A relativistic kinetic energy with a linear-plus-quartic potential in three dimensions

(a) A particle in three dimensions has H = √(p² + M²) + V with M = 0 and V = r⁴/4 + r/2 (ħ = c = 1). Enclose its lowest energy E₀ with angular momentum ℓ = 1.
(b) As in (a), with V = r⁴/4 + r.
(c) As in (a), with V = r⁴/4 + 2r.

Bounds are rounded outwards (lower ones down, upper ones up), and Kato's constant is rounded down. Gaps and percentages come from the rounded numbers as printed.

(a) Writing ψ = rYf(r), with Y a spherical harmonic, makes f a radial function in 5 dimensions, on which |p| acts as it does there. As e^(−t|p|) preserves positivity, Barta's |p| ≥ (|p|φ)/φ holds for φ > 0. On the Poisson kernel b(b² + r²)^(−3), and on its integral over b, |p| acts as −∂/∂b.

Kato's inequality has the constant π/2 > 25/16 here, so |p| ≥ (25/16)/r. With U = V + (25/16)/r,
  r(U − 9/4) = r⁵/4 + r²/2 − 9r/4 + 25/16 = (r − 1)²(r³/4 + r²/2 + 3r/4 + 3/2) + 1/16 ≥ 0
so E₀ ≥ 9/4 = 2.25.

φ = (25/16 + r²)^(−2) gives |p| ≥ 5/(25/16 + r²). With U = V + 5/(25/16 + r²),
  (16r² + 25)(U − 27/10) = 4r⁶ + 25r⁴/4 + 8r³ − 216r²/5 + 25r/2 + 25/2 = (r − 1)²(4r⁴ + 8r³ + 73r²/4 + 73r/2 + 15/2) + (81/20)(r − 10/9)² ≥ 0
so E₀ ≥ 27/10 = 2.7.

φ = (64/25 + r²)^(−3) gives |p| ≥ (8 − 5r²/8)/(64/25 + r²). With U = V + (8 − 5r²/8)/(64/25 + r²),
  (25r² + 64)(U − 141/50) = 25r⁶/4 + 16r⁴ + 25r³/2 − 689r²/8 + 32r + 488/25 = r(r − 1)²(25r³/4 + 25r²/2 + 139r/4 + 139/2) + (145/8)(r − 30/29)² + 179/1450 ≥ 0
so E₀ ≥ 141/50 = 2.82.

Upper bound. The state f = e^(−a²r²/2) has ⟨H⟩ = 8a/(3√π) + 35/(16a⁴) + 4/(3√π·a). That is least near a = 1.50, and a = 3/2 gives E₀ ≤ 4/√π + 35/81 + 8/(9√π) = 35/81 + 44/(9√π) < 3.191.

So 2.820 ≤ E₀ ≤ 3.191, a gap of 12% of the height above M + min V (3.19). Numerically (uncertified) E₀ ≈ 3.1892. On the same scale the lower bounds 2.250, 2.700 and 2.820 miss it by 29%, 15% and 12%, and the upper by under 0.1%.

(b) Kato's inequality has the constant π/2 > 25/16 here, so |p| ≥ (25/16)/r. With U = V + (25/16)/r,
  r(U − 11/4) = r⁵/4 + r² − 11r/4 + 25/16 = (r − 1)²(r³/4 + r²/2 + 3r/4 + 1) + (r − 3/4)² ≥ 0
so E₀ ≥ 11/4 = 2.75.

φ = (1 + r²)^(−2) gives |p| ≥ 4/(1 + r²). With U = V + 4/(1 + r²),
  (r² + 1)(U − 13/4) = r⁶/4 + r⁴/4 + r³ − 13r²/4 + r + 3/4 = (r − 1)²(r⁴/4 + r³/2 + r² + 5r/2 + 3/4) ≥ 0
so E₀ ≥ 13/4 = 3.25.

φ = (16/9 + r²)^(−3) gives |p| ≥ (20/3 − 3r²/4)/(16/9 + r²). With U = V + (20/3 − 3r²/4)/(16/9 + r²),
  (9r² + 16)(U − 101/30) = 9r⁶/4 + 4r⁴ + 9r³ − 741r²/20 + 16r + 92/15 = (r − 1)²(9r⁴/4 + 9r³/2 + 43r²/4 + 26r + 11/5) + 2(r − 7/5)² + 1/75 ≥ 0
so E₀ ≥ 101/30 > 3.366.

Upper bound. The state f = e^(−a²r²/2) has ⟨H⟩ = 8a/(3√π) + 35/(16a⁴) + 8/(3√π·a). That is least near a = 1.58, and a = 3/2 gives E₀ ≤ 4/√π + 35/81 + 16/(9√π) = 35/81 + 52/(9√π) < 3.692.

So 3.366 ≤ E₀ ≤ 3.692, a gap of 8.9% of the height above M + min V (3.68). Numerically (uncertified) E₀ ≈ 3.6799. On the same scale the lower bounds 2.750, 3.250 and 3.366 miss it by 25%, 12% and 8.5%, and the upper by 0.33%.

(c) Kato's inequality has the constant π/2 > 25/16 here, so |p| ≥ (25/16)/r. With U = V + (25/16)/r,
  r(U − 91/25) = r⁵/4 + 2r² − 91r/25 + 25/16 = (r − 4/5)²(r³/4 + 2r²/5 + 12r/25 + 6922/2875) + (12/115)(r − 91/200)² ≥ 0
so E₀ ≥ 91/25 = 3.64.

φ = (49/64 + r²)^(−2) gives |p| ≥ (7/2)/(49/64 + r²). With U = V + (7/2)/(49/64 + r²),
  (64r² + 49)(U − 25/6) = 16r⁶ + 49r⁴/4 + 128r³ − 800r²/3 + 98r + 119/6 = (r − 7/8)²(16r⁴ + 28r³ + 49r² + 3077r/16 + 1571/96) + 16(r − 2/3)² + 2249r/3072 + 3559/18432 ≥ 0
so E₀ ≥ 25/6 > 4.166.

φ = (81/64 + r²)^(−3) gives |p| ≥ (45/8 − 8r²/9)/(81/64 + r²). With U = V + (45/8 − 8r²/9)/(81/64 + r²),
  (64r² + 81)(U − 69/16) = 16r⁶ + 81r⁴/4 + 128r³ − 2996r²/9 + 162r + 171/16 = r(r − 11/12)²(16r³ + 88r²/3 + 727r/12 + 46315/216) + (48263/5184)(r − 1)² + 13889r/31104 + 7141/5184 ≥ 0
so E₀ ≥ 69/16 > 4.312.

Upper bound. The state f = e^(−a²r²/2) has ⟨H⟩ = 8a/(3√π) + 35/(16a⁴) + 16/(3√π·a). That is least near a = 1.75, and a = 5/3 gives E₀ ≤ 40/(9√π) + 567/2000 + 16/(5√π) < 4.597.

So 4.312 ≤ E₀ ≤ 4.597, a gap of 6.2% of the height above M + min V (4.58). Numerically (uncertified) E₀ ≈ 4.5789. On the same scale the lower bounds 3.640, 4.166 and 4.312 miss it by 21%, 9.0% and 5.8%, and the upper by 0.40%.